Thermal magnetization of the spin-½ transverse-field Ising antiferromagnet on the Cairo pentagonal lattice at T = 8

The infinite Cairo pentagonal lattice has sites A to F in each cell (x,y). The bonds are A–B, A–C, A–E(0,−1), B–C(1,0), B–D, B–F(0,−1), C–E, D–E, D–F, E–F(−1,0) and their translates, where a bare letter means cell 0. Each site has Pauli matrices X, Y, Z, and H is the sum of XᵢXⱼ over bonds and −(1/2) Zᵢ over sites. Bound ⟨Z₁⟩, where spin 1 is on A, in any equilibrium state at temperature T = 8 that has all of H's symmetries.

Bounds are rounded outwards (lower ones down, upper ones up), unless marked "about". Gaps come from the printed numbers.

In equilibrium no local operator a can lower the free energy, which gives the energy–entropy balance ⟨a†[H,a]⟩/T ≥ ⟨a†a⟩ ln(⟨a†a⟩/⟨aa†⟩). The right side is convex, and so at least its tangent (1 + t)⟨a†a⟩ − c⟨aa†⟩ whenever c ≥ eᵗ.

Number the nearby sites 2 = B, 3 = C, 4 = E(0,−1), 5 = C(1,0), 6 = D, 7 = F(0,−1). Then [H, X₁] = −iY₁ and [H, Z₁] = −2iY₁X₂ − 2iY₁X₃ − 2iY₁X₄, and so on. Symmetry, with complex conjugation, reduces the averages needed below to m₁ = ⟨Z₁⟩, m₂ = ⟨X₁X₂⟩, m₃ = ⟨X₁X₃⟩, m₄ = ⟨Z₂⟩, m₅ = ⟨Y₁Y₂⟩, m₆ = ⟨Z₁X₂X₃⟩, m₇ = ⟨Z₁X₂X₄⟩, m₈ = ⟨X₂X₃⟩ and m₉ = ⟨X₂X₄⟩. Each inequality is scaled to whole numbers.

For a lower bound:
a = X₁ has ⟨a†a⟩ = 1, ⟨aa†⟩ = 1 and ⟨a†[H,a]⟩ = m₁, and with t = 0, c = 1 gives m₁ ≥ 0.
So m₁ ≥ 0.

For an upper bound:
a = X₁ − iY₁ has ⟨a†a⟩ = 2 + 2m₁, ⟨aa†⟩ = 2 − 2m₁ and ⟨a†[H,a]⟩ = 2 + 2m₁ − 4m₂ − 2m₃, and with t = 1/4, c = 9/7 gives 9 − 135m₁ − 14m₂ − 7m₃ ≥ 0.
a = X₁ − iY₁ + Z₁X₂ has ⟨a†a⟩ = 3 + 2m₁ − 2m₂, ⟨aa†⟩ = 3 − 2m₁ + 2m₂ and ⟨a†[H,a]⟩ = 6 + 4m₁ − 9m₂ − 4m₃ + m₄ − m₅ + 2m₆ + 2m₇ + 4m₈ + 4m₉, and with t = 1/2, c = 5/3 gives 30 − 140m₁ + 125m₂ − 12m₃ + 3m₄ − 3m₅ + 6m₆ + 6m₇ + 12m₈ + 12m₉ ≥ 0.
Added with weights 9, 1, these make 111 − 1355m₁ − m₂ − 75m₃ + 3m₄ − 3m₅ + 6m₆ + 6m₇ + 12m₈ + 12m₉ ≥ 0. As no m exceeds 1 in size, m₁ ≤ 229/1355, about 0.169.

Imposing this for every a on k connected sites, at 12 equally spaced t up to ±0.55, with stationarity and positive density matrices on k + 1 sites, is a semidefinite program. Gaps are relative to the last interval's midpoint, 0.0620.
k | shapes of k sites | unknown averages | m₁ ≥ | m₁ ≤ | gap | time
1 | 2 | 8 | 0.032 | 0.111 | 127% | 0.1 s
2 | 2 | 44 | 0.049 | 0.079 | 48% | 0.3 s
3 | 4 | 345 | 0.054 | 0.070 | 26% | 7 s

At k = 3, the range is [−0.830, 0.818] without the balance inequalities, [0.054, 0.093] with only the negative t, [0.047, 0.070] with only the positive t, and [0.052, 0.072] with four t up to ±0.45. Leaving out stationarity gives [0.052, 0.073]. At other temperatures, with the t spaced to suit, it is [0.014, 0.017] at T = 32, [0.029, 0.034] at T = 16, [0.094, 0.152] at T = 4 and [0.138, 0.319] at T = 2.